The vorticity at which a superconducting ring nucleates in a uniform field

The linearized Ginzburg–Landau operator H = (−i∇ − A)² + 4r² acts on the continuum ring 1/2 < r < 1, with ∂ψ/∂r = 0 at r = 1/2 and ∂ψ/∂r = 0 at r = 1. The field is B = 8, in the hole too, so A_φ = 4r. Which angular factor e^(imφ) has the lowest level E, and what is E?

Bounds are rounded outwards (lower ones down, upper ones up). Gaps come from the printed numbers.

The enclosed flux is Φ = 4r² quanta, and sector m has the potential (m − Φ)²/r² + 4r². Since 1 ≤ Φ ≤ 4, any m < 1 or m > 4 has a higher potential everywhere than the nearer of those two, and can't be lowest. Put r = 1/2 + ½x and call the radial function f(x). For f > 0 obeying the boundary conditions, a sector's lowest level lies within the range of Hf/f (Barta). When its numerator and denominator are expanded in x^j(1 − x)^(n − j), with n the larger degree, Hf/f is a weighted mean of the ratios of their coefficients. Numerical solutions suggest separating the sectors at 4.5.

m = 2: Hf = [−(4 + 8x + 4x²)f″ − (4 + 4x)f′ + (5 − 12x + 14x² + 20x³ + 5x⁴)f]/(1 + 2x + x²), with f′(1) = 0 and f′(0) = 0.
  f = 10 + x² − 8x³ + 8x⁴ − 2x⁵, f′ = 2x − 24x² + 32x³ − 10x⁴,
  Hf/f = (42 + 48x + 225x² − 300x³ + 48x⁴ + 2x⁵ − 19x⁶ + 92x⁷ − 10x⁹)/(10 + 20x + 11x² − 6x³ − 7x⁴ + 6x⁵ + 4x⁶ − 2x⁷).
The ratios are 42/10 ≈ 4.20, 426/110 ≈ 3.87, 2121/531 ≈ 3.99, 6147/1471 ≈ 4.18, 10953/2568 ≈ 4.27, 12269/2926 ≈ 4.19, 8560/2183 ≈ 3.92, 3608/1037 ≈ 3.48, 912/288 ≈ 3.17, 128/36 ≈ 3.56, all below 4.5.

m = 1: Hf = [−(4 + 8x + 4x²)f″ − (4 + 4x)f′ + (1 + 4x + 22x² + 20x³ + 5x⁴)f]/(1 + 2x + x²).
  f = 4 − 3x² + 2x³, f′ = −6x + 6x²,
  Hf/f = (28 + 40x + 13x² − 2x³ − 38x⁴ − 16x⁵ + 25x⁶ + 10x⁷)/(4 + 8x + x² − 4x³ + x⁴ + 2x⁵).
The ratios are 28/4 ≈ 7.00, 236/36 ≈ 6.56, 841/133 ≈ 6.32, 1643/261 ≈ 6.30, 1864/295 ≈ 6.32, 1176/195 ≈ 6.03, 372/72 ≈ 5.17, 60/12 ≈ 5.00, all above 4.5.

m = 3: Hf = [−(4 + 8x + 4x²)f″ − (4 + 4x)f′ + (17 − 28x + 6x² + 20x³ + 5x⁴)f]/(1 + 2x + x²).
  f = 11 + 16x² − 30x³ + 24x⁴ − 10x⁵ + 2x⁶, f′ = 32x − 90x² + 96x³ − 50x⁴ + 12x⁵,
  Hf/f = (59 + 28x + 730x² − 1546x³ + 1423x⁴ − 230x⁵ − 350x⁶ + 214x⁷ − 68x⁸ − 10x⁹ + 10x¹⁰)/(11 + 22x + 27x² + 2x³ − 20x⁴ + 8x⁵ + 6x⁶ − 6x⁷ + 2x⁸).
The ratios are 59/11 ≈ 5.36, 618/132 ≈ 4.68, 3637/720 ≈ 5.05, 12382/2330 ≈ 5.31, 25783/4908 ≈ 5.25, 35118/6986 ≈ 5.03, 32753/6788 ≈ 4.83, 21176/4448 ≈ 4.76, 9156/1885 ≈ 4.86, 2344/468 ≈ 5.01, 260/52 ≈ 5.00, all above 4.5.

m = 4: Hf = [−(4 + 8x + 4x²)f″ − (4 + 4x)f′ + (37 − 44x − 2x² + 20x³ + 5x⁴)f]/(1 + 2x + x²).
  f = 2 + 3x² − 2x³, f′ = 6x − 6x²,
  Hf/f = (50 − 112x + 179x² − 94x³ + 92x⁴ + 64x⁵ − 25x⁶ − 10x⁷)/(2 + 4x + 5x² + 4x³ − x⁴ − 2x⁵).
The ratios are 50/2 ≈ 25.00, 238/18 ≈ 13.22, 557/71 ≈ 7.85, 871/159 ≈ 5.48, 1016/215 ≈ 4.73, 936/171 ≈ 5.47, 576/72 ≈ 8.00, 144/12 ≈ 12.00, all above 4.5.

So the ground state has m = 2. Polynomials fitted to flatten Hf/f about the numerical energies, checked exactly, for it and for m = 3, which lies about 1.14 higher:
degree | E ≥ | E ≤ | m = 3 level ≥ | ≤ | E's gap/splitting | seconds
3 | 2.6 | 7.0 | 2.0 | 10.8 | 3.9 | 0.01
4 | 3.3 | 4.5 | 3.9 | 6.2 | 1.1 | 0.02
6 | 3.822 | 3.866 | 4.89 | 5.09 | 0.039 | 0.02
8 | 3.8410 | 3.8448 | 4.978 | 4.995 | 0.0033 | 0.03
11 | 3.842839 | 3.842883 | 4.98606 | 4.98630 | 3.9e-5 | 0.04
15 | 3.842861005 | 3.842861094 | 4.98617856 | 4.98617914 | 7.8e-8 | 0.07

The candidate sectors' lowest levels are about 6.040 (m = 1), 3.843 (m = 2), 4.986 (m = 3) and 8.852 (m = 4). The commutator bound H ≥ B + 4r² would claim 9, which is false here: it omits a boundary term.

The lowest sector as B is scaled:
factor | m | lower | upper
0.3 | 1 | 2.8434 | 2.8435
0.55 | 1 | 2.9401 | 2.9402
0.85 | 2 | 3.5080 | 3.5081
1 | 2 | 3.8428 | 3.8429
1.1 | 2 | 4.2836 | 4.2837